Six pairs in 12 random-matrix levels, with a separable coupling

A grain has 12 twofold levels at ε₁, …, ε₁₂ = 0, 1.6, 2.8, 3.3, 4.5, 6, 6.3, 7.4, 8.2, 9.3, 9.8, 11. With b_i† creating a pair in level i and n_i = b_i†b_i = 0 or 1, H = Σ 2ε_i n_i − Σ G_ij b_i†b_j, where G_ij = 2·ij/144. Bound the lowest energy E of 12 electrons that are all paired (924 states).

Bounds are rounded outwards (lower ones down, upper ones up). Gaps come from the printed numbers.

The best single filling of six levels gives E ≤ 36.4 − 91/72 ≤ 35.137. Second-order perturbation theory lowers that by 0.583²/0.419 + 0.667²/2.41 + 0.75²/3.775 + 0.917²/6.42 + … (36 terms) ≈ 2.189, to 32.948, which the bounds below show to be over E. ⟨H⟩ is linear in the positive matrix P_ij = ⟨b_i†b_j⟩ of trace 6, and a single pair's energies are ≥ −0.04, 2.98, 4.80, 6.06, …, so E ≥ 6·(−0.04) = −0.24. Yang's cap of 6·7/12 = 7/2 on P's eigenvalues gives E ≥ (7/2)·(−0.04) + (5/2)·2.98 ≥ 7.31.

Projected BCS gives E ≤ 29.390 and diagonalization gives E ≤ 29.378, a gain of 5.759 on the single filling, and gaps are shares of that. Minimizing ⟨H⟩ under more and more conditions that every state obeys (⪰ 0 marks a Gram matrix) gives lower bounds:
(1) P ⪰ 0, ⟨n_i⟩ ≤ 1 and Σ⟨n_i⟩ = 6 (78 moments, 30 ms): E ≥ 19.320, gap 175%. This optimum has |P(1,2)| = 1.00, above √((1 − ⟨n₁⟩)(1 − ⟨n₂⟩)) = √((1 − 1.00)(1 − 1.00)), which (2) forbids.
(2) Holes, ⟨b_i b_j†⟩ ⪰ 0 (78 moments, 30 ms): E ≥ 24.605, gap 83%.
(3) Positive density matrices for all 66 sets of two levels (144 moments, 0.2 s): E ≥ 24.605, no gain to these digits.
(4) ⟨n_i n_j⟩ ⪰ 0 and Σ_j ⟨n_i n_j⟩ = 6⟨n_i⟩ (144 moments, 0.2 s): E ≥ 29.289, gap 1.5%.
(5) The 24 matrices ⟨m b_i†b_j + (1 − m) b_j b_i†⟩ ⪰ 0, with m = n_k or 1 − n_k and i, j ≠ k (144 moments, 0.3 s): E ≥ 29.289, no gain to these digits.
(6) Both halves of (5) separately, with Σ_(k≠i,j) ⟨n_k b_i†b_j⟩ = 5 P_ij for i ≠ j (804 moments, 0.9 s): E ≥ 29.297, gap 1.4%.
At (5), dropping (2) gives 29.280, (3) gives 24.944 and (4) gives 26.780.

Some of the moments at some of these optima (uncertified), beside the trial states':
optimum | (1) | (2) | (4) | projected BCS | diagonalization
⟨n₁⟩ | 1.00 | 0.99 | 1.00 | 1.00 | 1.00
⟨n₃⟩ | 1.00 | 0.50 | 0.94 | 0.94 | 0.94
⟨n₄⟩ | 1.00 | 0.50 | 0.88 | 0.88 | 0.88
⟨n₅⟩ | 0.50 | 0.50 | 0.70 | 0.69 | 0.69
⟨n₆⟩ | 0.24 | 0.50 | 0.34 | 0.34 | 0.34
⟨n₇⟩ | 0.28 | 0.50 | 0.34 | 0.33 | 0.33
⟨n₈⟩ | 0.22 | 0.41 | 0.22 | 0.22 | 0.22
⟨n₉⟩ | 0.21 | 0.36 | 0.18 | 0.19 | 0.19
⟨n₁₀⟩ | 0.18 | 0.30 | 0.15 | 0.15 | 0.15
⟨n₁₂⟩ | 0.17 | 0.26 | 0.12 | 0.13 | 0.13
P(6,1) | 0.49 | 0.07 | 0.02 | 0.03 | 0.02
P(6,5) | 0.35 | 0.50 | 0.24 | 0.27 | 0.27
P(6,7) | 0.26 | 0.50 | 0.32 | 0.26 | 0.27
P(6,8) | 0.23 | 0.45 | 0.26 | 0.23 | 0.23
P(6,12) | 0.20 | 0.36 | 0.15 | 0.18 | 0.18
P's top eigenvalue | 6.00 | 4.31 | 2.04 | 2.05 | 2.04

So E is 29.297 to 29.378, with the lower bound from step (6), whose own certificate isn't printed. Other sectors are bounded by separate runs of step (6) and of the trial states. With levels 6 and 7 blocked by single electrons (energy 6 + 6.3) and five pairs in the rest, the total is 34.514 to 34.553. Breaking that pair changes the energy by 5.136 to 5.256, against 0.3 without interaction. With levels 5 and 7 blocked by single electrons (energy 4.5 + 6.3) and five pairs in the rest, the total is 34.461 to 34.499. Breaking that pair changes the energy by 5.083 to 5.202, against 1.8 without interaction.